A one-dimensional mixture of three Bose gases with contact repulsion

Spinless particles fill an infinite line, with ħ = 1, total density 1 and pair potentials λc δ(x − x′). We bound the ground-state energy per particle, E, at λ = 0.05, 0.1, 1 and 2.

Species | Density | Mass | c with A | c with B | c with C
A (boson) | 0.4 | 1 | 4 | 2 | 2
B (boson) | 0.5 | 1 | 2 | 4 | 1
C (boson) | 0.1 | 1 | 2 | 1 | 4

Bounds on E and e(γ) are rounded outwards (lower ones down, upper ones up). Gaps come from the printed numbers.

A Lieb–Liniger gas of density n, inverse mass μ and coupling g has the energy density μn³e(γ)/2, with γ = g/(μn). Here e rises from γ at weak coupling to π²/3, and is enclosed from its integral equation, at the unrounded γ. The lowest state of any symmetry is bosonic, so this is a lower bound for any set of species that share μ and g. Split H into such pieces, where the μ's of those that hold a species add to at most its 1/mass, and the g's of those that hold a pair to at most its λc. The pieces' energies add to a lower bound.

λ | Piece | n | μ | g | γ | e(γ) ≥ | Energy
0.05 | ABC | 1 | 0.29 | 0.05 | 0.172 | 0.14395 | 0.020873
0.05 | AB | 0.9 | 0.28 | 0.05 | 0.198 | 0.16344 | 0.016681
0.05 | AC | 0.5 | 0.24 | 0.05 | 0.417 | 0.31366 | 0.004705
0.05 | A | 0.4 | 0.19 | 0.05 | 0.658 | 0.45908 | 0.002791
0.05 | B | 0.5 | 0.43 | 0.1 | 0.465 | 0.34437 | 0.009255
0.05 | C | 0.1 | 0.47 | 0.1 | 2.13 | 1.0937 | 0.000257
So E ≥ 0.05456.
0.1 | ABC | 1 | 0.31 | 0.1 | 0.323 | 0.2515 | 0.03898
0.1 | AB | 0.9 | 0.27 | 0.1 | 0.412 | 0.3103 | 0.03054
0.1 | AC | 0.5 | 0.23 | 0.1 | 0.870 | 0.5735 | 0.00824
0.1 | A | 0.4 | 0.19 | 0.1 | 1.32 | 0.7847 | 0.00477
0.1 | B | 0.5 | 0.42 | 0.2 | 0.952 | 0.6156 | 0.01616
0.1 | C | 0.1 | 0.46 | 0.2 | 4.35 | 1.653 | 0.00038
So E ≥ 0.0990.
1 | ABC | 1 | 0.41 | 1 | 2.44 | 1.193 | 0.2446
1 | AB | 0.9 | 0.34 | 1 | 3.27 | 1.420 | 0.1760
1 | AC | 0.5 | 0.22 | 1 | 9.09 | 2.242 | 0.0308
1 | A | 0.4 | 0.03 | 1 | 83.3 | 3.137 | 0.0030
1 | B | 0.5 | 0.25 | 2 | 16.0 | 2.608 | 0.0408
1 | C | 0.1 | 0.37 | 2 | 54.1 | 3.059 | 0.0006
So E ≥ 0.495.
2 | ABC | 1 | 0.51 | 2 | 3.92 | 1.568 | 0.3998
2 | AB | 0.9 | 0.42 | 2 | 5.29 | 1.815 | 0.2779
2 | AC | 0.5 | 0.07 | 2 | 57.1 | 3.071 | 0.0134
2 | B | 0.5 | 0.07 | 4 | 114 | 3.177 | 0.0139
2 | C | 0.1 | 0.42 | 4 | 95.2 | 3.155 | 0.0007
So E ≥ 0.705. Unused coupling: AA 2.

From above, a group of species shares one Lieb–Liniger wavefunction, with μ averaged over its particles and g over its pairs. Groups that overlap are independent, and add the mean field λc n n′ for each two of their species.

λ | Group | n | μ | g | γ | e(γ) ≤ | Energy
0.05 | A | 0.4 | 1 | 0.2 | 0.500 | 0.36600 | 0.011712
0.05 | B | 0.5 | 1 | 0.2 | 0.400 | 0.30292 | 0.018933
0.05 | C | 0.1 | 1 | 0.2 | 2.00 | 1.0504 | 0.000525
Mean field adds 0.026500, so E ≤ 0.05767.
0.1 | AC | 0.5 | 1 | 0.336 | 0.672 | 0.4672 | 0.02920
0.1 | B | 0.5 | 1 | 0.4 | 0.800 | 0.5372 | 0.03358
Mean field adds 0.04500, so E ≤ 0.1078.
1 | ABC | 1 | 1 | 2.74 | 2.74 | 1.282 | 0.6410
So E ≤ 0.641.
2 | ABC | 1 | 1 | 5.48 | 5.48 | 1.845 | 0.9225
So E ≤ 0.923.

Method | λ = 0.05 | λ = 0.1 | λ = 1 | λ = 2
E ≥, pieces of one species (0.02 s per λ) | 0.03116 | 0.0548 | 0.209 | 0.251
E ≥, pieces of up to two species (0.05 s) | 0.05432 | 0.0983 | 0.469 | 0.635
E ≥, pieces of up to three species (0.06 s) | 0.05456 | 0.0990 | 0.495 | 0.705
E ≤, all independent | 0.05767 | 0.1079 | 0.740 | 1.312
E ≤, one group | 0.05835 | 0.1090 | 0.641 | 0.923
E ≤, all apart | 0.08232 | 0.1515 | 0.793 | 1.074
E ≤, best grouping | 0.05767 | 0.1078 | 0.641 | 0.923
best gap/upper bound | 5.4% | 8.2% | 23% | 24%